Josephson array at offset charge 1/5 on the face-centred cubic lattice: moment bootstrap

On the infinite face-centred cubic lattice, each site has a phase θ and an integer charge n = −i∂/∂θ. A site has 12 neighbours. With ν = n − 1/5 and θ_ij = θ_i − θ_j,
H = ½ Σ ν_i² − 0.02 Σ_⟨ij⟩ cos θ_ij.
Bound the ground-state energy per site, e.

Bounds and proved ranges are rounded outwards (lower ends down, upper ends up). Gaps come from the rounded bounds.

A first lower bound is an uncertainty relation. Let C + iS = 0.02 Σ_j exp i(θ − θ_j) around a site, so that C² + S² ≤ 0.0576. For A = ν − i(0.9)S, A†A ≥ 0 reads ν² ≥ 0.9C − 0.81S². A site's energy is at least ½ν² − ½C ≥ 0.405C² − 0.05C − 0.023328, so e ≥ −0.025. Using instead ν² ≥ 0.04 and C ≤ 0.24 gives −0.1.

Trial states give the upper bounds 0.02 from mean-field theory, which has n = 0; 0.01969 from a product of clusters of 4 sites. A pair gas starts from n = 0 everywhere, with energy 0.02. Exciting a bond to the normalized first-order correction to its two sites costs Δ = 1, with matrix element τ = 0.01√2. Let ψ be the square root of a distribution that excites disjoint bonds with weight y² each, y = 0.014. As ψ ≥ 0 and no off-diagonal element of H is positive, other hops can be dropped, and a bond that is excited with probability w adds at most w(Δ − 2τ/y). The monomer–dimer recursion gives w ≥ 0.0001951. With 6 bonds per site that adds at most −0.00119, so e ≤ 0.01881.

The bootstrap works with the moments of a large periodic lattice's ground state, which stays a ground state when averaged over the space group, complex conjugation and the global phase. Let 1 be a neighbour of site 0, with a prime for another such neighbour, and average over the choices. Products are Weyl-ordered. Then
e = ½⟨ν²⟩ − 0.12⟨cos(θ₀ − θ₁)⟩.
Minimizing this under constraints that the ground state obeys gives a lower bound. For any operators O, the matrix ⟨O†O′⟩ is positive (positivity), and ⟨[H, O]⟩ = 0 (stationarity). As no O can lower the energy, the matrix G(O, O′) = ½⟨O†[H, O′] + O′†[H, O]⟩ is positive too (stability). For example,
⟨[H, ν₀ exp i(θ₀ − θ₁)]⟩ = −0.01 − 0.11⟨cos(θ₁ − θ₁′)⟩ − ⟨ν₀ν₁ cos(θ₀ − θ₁)⟩ + ⟨ν₀² cos(θ₀ − θ₁)⟩ + 0.01⟨cos(2θ₀ − 2θ₁)⟩ + 0.11⟨cos(2θ₀ − θ₁ − θ₁′)⟩ = 0
G(exp(iθ), exp(iθ)) = 1/2 + ⟨ν⟩
G(exp(−iθ), exp(−iθ)) = 1/2 − ⟨ν⟩
G(exp i(θ₀ − θ₁), exp i(θ₀ − θ₁)) = 1

The first rung is positivity for the operators 1, ν₀, and ν_j and exp ±iθ_0j for the 12 neighbours j of site 0. Later rungs add stationarity and stability, which grow with the moments in use, and these groups of operators (not counting any that the first rung has):
phases (13 operators): exp iθ within one step
doubles (24 operators): exp 2iθ_ij on bonds at site 0
kicks (148 operators): exp iθ_i times 1, ν_i, ν_j or exp iθ_ij, and adjoints, on the same bonds
currents (48 operators): ν_i exp ±iθ_ij there
integers: ⟨O†N(N − 1)O′⟩ is positive for phase factors O, as N = n₀ or n₀ + n_j is a whole number
Each dual certificate is checked in interval arithmetic. Its residual is controlled by a priori bounds from ⟨ν²⟩ ≤ 0.29, which holds because e is at most the energy of n = 0.

Each row keeps the earlier constraints. Where there was a choice, the first column shows the gap that each candidate would leave, and the best was taken. Gaps to 0.01881 are relative to the best trial state's gain over the state n = 0, which is 0.02 − 0.01881 = 0.00119.
gap if added | added | moments | largest matrix | e ≥ | gap | seconds (other candidates excluded)
– | first rung | 20 | 38 | −0.00977 | 2402% | 0.01
phases 2402%, doubles 2271%, kicks 1736%, currents 1736%, integers 703%, stationarity 2402%, stability 2402% | integers | 178 | 38 | 0.01044 | 703% | 0.08
phases 644%, doubles 689%, kicks 62%, currents 59%, stationarity 575%, stability 703% | currents | 188 | 86 | 0.01811 | 59% | 0.1
phases 59%, doubles 55%, kicks 57%, stationarity 54%, stability 59% | stationarity | 188 | 86 | 0.01817 | 54% | 0.1
phases 54%, doubles 52%, kicks 53%, stability 54% | doubles | 219 | 110 | 0.01819 | 52% | 0.2
phases 52%, kicks 52%, stability 52% | phases | 219 | 110 | 0.01819 | 52% | 0.3
kicks 52%, stability 52% | kicks | 219 | 110 | 0.01819 | 52% | 0.4
– | stability | 232 | 110 | 0.01819 | 52% | 0.5
The last rung has 13 stationarity equations. Its gap is 1729% without integers, 55% without currents, 55% without stationarity, 53% without doubles and still 52% without any one of phases, kicks or stability.

Some optimal moments of the first and last rungs follow. They are uncertified, and quantities at an optimum use their unrounded values. Extremizing a moment on the last rung, with the energy held below the best trial state's, proves a range for it. A dash marks a first-rung moment that isn't in e.
moment | first rung | last rung | proved range
⟨ν⟩ | – | −0.1997 | −0.2029 to −0.1945
⟨ν²⟩ | 0.023 | 0.047 | 0.041 to 0.053
⟨cos(θ₀ − θ₁)⟩ | 0.175 | 0.043 | 0.017 to 0.064
⟨ν₀ν₁⟩ | – | 0.0392 | 0.0359 to 0.0416
⟨cos(2θ₀ − 2θ₁)⟩ | – | −0.0018 | −0.0065 to 0.0034
The bounds leave open whether the mean charge ⟨n⟩ = ⟨ν⟩ + 1/5 is exactly 0. In all, 0.01819 ≤ e ≤ 0.01881. Fitted to the last rung's moments, the operator A ≈ ν₀ + 0.2 − 0.027i Σ_j sin θ_0j + 0.0004i Σ_j sin 2θ_0j has ⟨A†A⟩ = 6.1×10⁻⁶ before rounding, against 0.047 for its first term alone, so its square is a nearly tight constraint.

With integers, currents, stationarity, doubles and phases added, at other Josephson couplings:
factor | e ≥ | trial state's e | ⟨ν⟩
1/4 | 0.0199185 | 0.0199251 | −0.20004 to −0.19997
1/2 | 0.019642 | 0.019701 | −0.20029 to −0.19971
2 | 0.002 | 0.016 | −0.24 to 0.02
4 | −0.094 | −0.063 | −0.26 to 0.21